Kerr modes with hopping on a triangle with a tail

The a are boson annihilation operators, with no limit on the numbers n = a†a. Enclose the lowest eigenvalue E₀ of
  (a) H = 4a₁†a₁ + 4a₂†a₂ + 2a₃†a₃ + 4a₄†a₄ + 3a₁†²a₁² + 3a₂†²a₂² + 3a₃†²a₃² + 3a₄†²a₄² − (12a₁ + 12a₂ + 12a₃ + 3a₄ + 2a₂†a₁ + 4a₃†a₁ + 4a₃†a₂ + a₄†a₃ + h.c.)
  (b) H = −2a₁†a₁ − 2a₂†a₂ − 2a₃†a₃ + a₁†²a₁² + a₂†²a₂² + a₃†²a₃² + 2a₄†²a₄² − (4a₁ + 4a₂ + 4a₃ + 8a₄ + a₂†a₁ + 2a₃†a₁ + 2a₃†a₂ + 2a₄†a₃ + h.c.)
  (c) H = −4a₁†a₁ − 4a₂†a₂ − 4a₃†a₃ + 3a₁†²a₁² + 3a₂†²a₂² + a₃†²a₃² + a₄†²a₄² − (2a₁ + 2a₂ + 12a₃ + 12a₄ + 3a₂†a₁ + 3a₃†a₁ + 3a₃†a₂ + 4a₄†a₃ + h.c.)
  (d) H = a₁†a₁ + a₂†a₂ + a₃†a₃ + a₄†a₄ + 2a₁†²a₁² + 2a₂†²a₂² + a₃†²a₃² + a₄†²a₄² − (6a₁ + 6a₂ + 4a₃ + 4a₄ + 3a₂†a₁ + 4a₃†a₁ + 4a₃†a₂ + 3a₄†a₃ + h.c.)

(a) With |A|² = A†A, put each term that changes the n's into a square:
  2|a₁ − a₂|² = 2a₁†a₁ + 2a₂†a₂ − (2a₂†a₁ + h.c.)
  (1/5)|5a₁ − 4a₃|² = 5a₁†a₁ + (16/5)a₃†a₃ − (4a₃†a₁ + h.c.)
  (1/5)|5a₂ − 4a₃|² = 5a₂†a₂ + (16/5)a₃†a₃ − (4a₃†a₂ + h.c.)
  (1/2)|a₃ − 2a₄|² = (1/2)a₃†a₃ + 2a₄†a₄ − (a₄†a₃ + h.c.)
  2|−3 + 2a₁|² = 18 + 8a₁†a₁ − (12a₁ + h.c.)
  2|−3 + 2a₂|² = 18 + 8a₂†a₂ − (12a₂ + h.c.)
  (4/5)|−5 + 3a₃|² = 20 + (36/5)a₃†a₃ − (12a₃ + h.c.)
  3|−1 + a₄|² = 3 + 3a₄†a₄ − (3a₄ + h.c.)
Since a†²a² = n(n − 1), what is left is −59 and a function of each whole number n:
  3n₁(n₁ − 1) − 11n₁ ≥ −16, at n₁ = 2
  3n₂(n₂ − 1) − 11n₂ ≥ −16, at n₂ = 2
  3n₃(n₃ − 1) − (121/10)n₃ ≥ −183/10, at n₃ = 3
  3n₄(n₄ − 1) − n₄ ≥ −1, at n₄ = 1
The squares are nonnegative, so adding all this gives E₀ ≥ −1103/10 = −110.3.

For an upper bound, take coherent states with α = (1.4, 1.4, 1.6, 0.6), which replace each a and a† by its α. Then ⟨H⟩ = 4·1.96 + 4·1.96 + 2·2.56 + 4·0.36 + 3·3.8416 + 3·3.8416 + 3·6.5536 + 3·0.1296 − 24·1.4 − 24·1.4 − 24·1.6 − 6·0.6 − 4·1.96 − 8·2.24 − 8·2.24 − 2·0.96 = −89.4608.

Hence −110.3 ≤ E₀ ≤ −89.4608, a gap of 23% of the trial energy's depth below the vacuum (at 0).

(b) Take
  |a₁ − a₂|² = a₁†a₁ + a₂†a₂ − (a₂†a₁ + h.c.)
  2|a₁ − a₃|² = 2a₁†a₁ + 2a₃†a₃ − (2a₃†a₁ + h.c.)
  2|a₂ − a₃|² = 2a₂†a₂ + 2a₃†a₃ − (2a₃†a₂ + h.c.)
  (1/6)|3a₃ − 4a₄|² = (3/2)a₃†a₃ + (8/3)a₄†a₄ − (2a₄†a₃ + h.c.)
  2|−2 + a₁|² = 8 + 2a₁†a₁ − (4a₁ + h.c.)
  2|−2 + a₂|² = 8 + 2a₂†a₂ − (4a₂ + h.c.)
  2|−2 + a₃|² = 8 + 2a₃†a₃ − (4a₃ + h.c.)
  (4/3)|−3 + 2a₄|² = 12 + (16/3)a₄†a₄ − (8a₄ + h.c.)
What is left is −36 and
  n₁(n₁ − 1) − 7n₁ ≥ −16, at n₁ = 4
  n₂(n₂ − 1) − 7n₂ ≥ −16, at n₂ = 4
  n₃(n₃ − 1) − (19/2)n₃ ≥ −55/2, at n₃ = 5
  2n₄(n₄ − 1) − 8n₄ ≥ −12, at n₄ = 2
So E₀ ≥ −215/2 = −107.5.

For an upper bound, take coherent states with α = (2, 2, 2, 1.5). Then ⟨H⟩ = −2·4 − 2·4 − 2·4 + 16 + 16 + 16 + 2·5.0625 − 8·2 − 8·2 − 8·2 − 16·1.5 − 2·4 − 4·4 − 4·4 − 4·3 = −89.875.

Hence −107.5 ≤ E₀ ≤ −89.875, a gap of 20% of the trial energy's depth below the vacuum (at 0).

(c) Take
  3|a₁ − a₂|² = 3a₁†a₁ + 3a₂†a₂ − (3a₂†a₁ + h.c.)
  (1/2)|3a₁ − 2a₃|² = (9/2)a₁†a₁ + 2a₃†a₃ − (3a₃†a₁ + h.c.)
  (1/2)|3a₂ − 2a₃|² = (9/2)a₂†a₂ + 2a₃†a₃ − (3a₃†a₂ + h.c.)
  (1/3)|3a₃ − 4a₄|² = 3a₃†a₃ + (16/3)a₄†a₄ − (4a₄†a₃ + h.c.)
  |−2 + a₁|² = 4 + a₁†a₁ − (2a₁ + h.c.)
  |−2 + a₂|² = 4 + a₂†a₂ − (2a₂ + h.c.)
  4|−3 + a₃|² = 36 + 4a₃†a₃ − (12a₃ + h.c.)
  (6/5)|−5 + 2a₄|² = 30 + (24/5)a₄†a₄ − (12a₄ + h.c.)
What is left is −74 and
  3n₁(n₁ − 1) − (25/2)n₁ ≥ −39/2, at n₁ = 3
  3n₂(n₂ − 1) − (25/2)n₂ ≥ −39/2, at n₂ = 3
  n₃(n₃ − 1) − 15n₃ ≥ −64, at n₃ = 8
  n₄(n₄ − 1) − (152/15)n₄ ≥ −154/5, at n₄ = 6
So E₀ ≥ −1039/5 = −207.8.

For an upper bound, take coherent states with α = (1.6, 1.6, 2.8, 2.2). Then ⟨H⟩ = −4·2.56 − 4·2.56 − 4·7.84 + 3·6.5536 + 3·6.5536 + 61.4656 + 23.4256 − 4·1.6 − 4·1.6 − 24·2.8 − 24·2.2 − 6·2.56 − 6·4.48 − 6·4.48 − 8·6.16 = −178.8272.

Hence −207.8 ≤ E₀ ≤ −178.8272, a gap of 16% of the trial energy's depth below the vacuum (at 0).

(d) Take
  3|a₁ − a₂|² = 3a₁†a₁ + 3a₂†a₂ − (3a₂†a₁ + h.c.)
  (1/3)|4a₁ − 3a₃|² = (16/3)a₁†a₁ + 3a₃†a₃ − (4a₃†a₁ + h.c.)
  (1/3)|4a₂ − 3a₃|² = (16/3)a₂†a₂ + 3a₃†a₃ − (4a₃†a₂ + h.c.)
  (1/4)|3a₃ − 4a₄|² = (9/4)a₃†a₃ + 4a₄†a₄ − (3a₄†a₃ + h.c.)
  3|−2 + a₁|² = 12 + 3a₁†a₁ − (6a₁ + h.c.)
  3|−2 + a₂|² = 12 + 3a₂†a₂ − (6a₂ + h.c.)
  2|−2 + a₃|² = 8 + 2a₃†a₃ − (4a₃ + h.c.)
  2|−2 + a₄|² = 8 + 2a₄†a₄ − (4a₄ + h.c.)
What is left is −40 and
  2n₁(n₁ − 1) − (31/3)n₁ ≥ −19, at n₁ = 3
  2n₂(n₂ − 1) − (31/3)n₂ ≥ −19, at n₂ = 3
  n₃(n₃ − 1) − (37/4)n₃ ≥ −105/4, at n₃ = 5
  n₄(n₄ − 1) − 5n₄ ≥ −9, at n₄ = 3
So E₀ ≥ −453/4 = −113.25.

For an upper bound, take coherent states with α = (1.6, 1.6, 2.2, 1.6). Then ⟨H⟩ = 2.56 + 2.56 + 4.84 + 2.56 + 2·6.5536 + 2·6.5536 + 23.4256 + 6.5536 − 12·1.6 − 12·1.6 − 8·2.2 − 8·1.6 − 6·2.56 − 8·3.52 − 8·3.52 − 6·3.52 = −92.8864.

Hence −113.25 ≤ E₀ ≤ −92.8864, a gap of 22% of the trial energy's depth below the vacuum (at 0).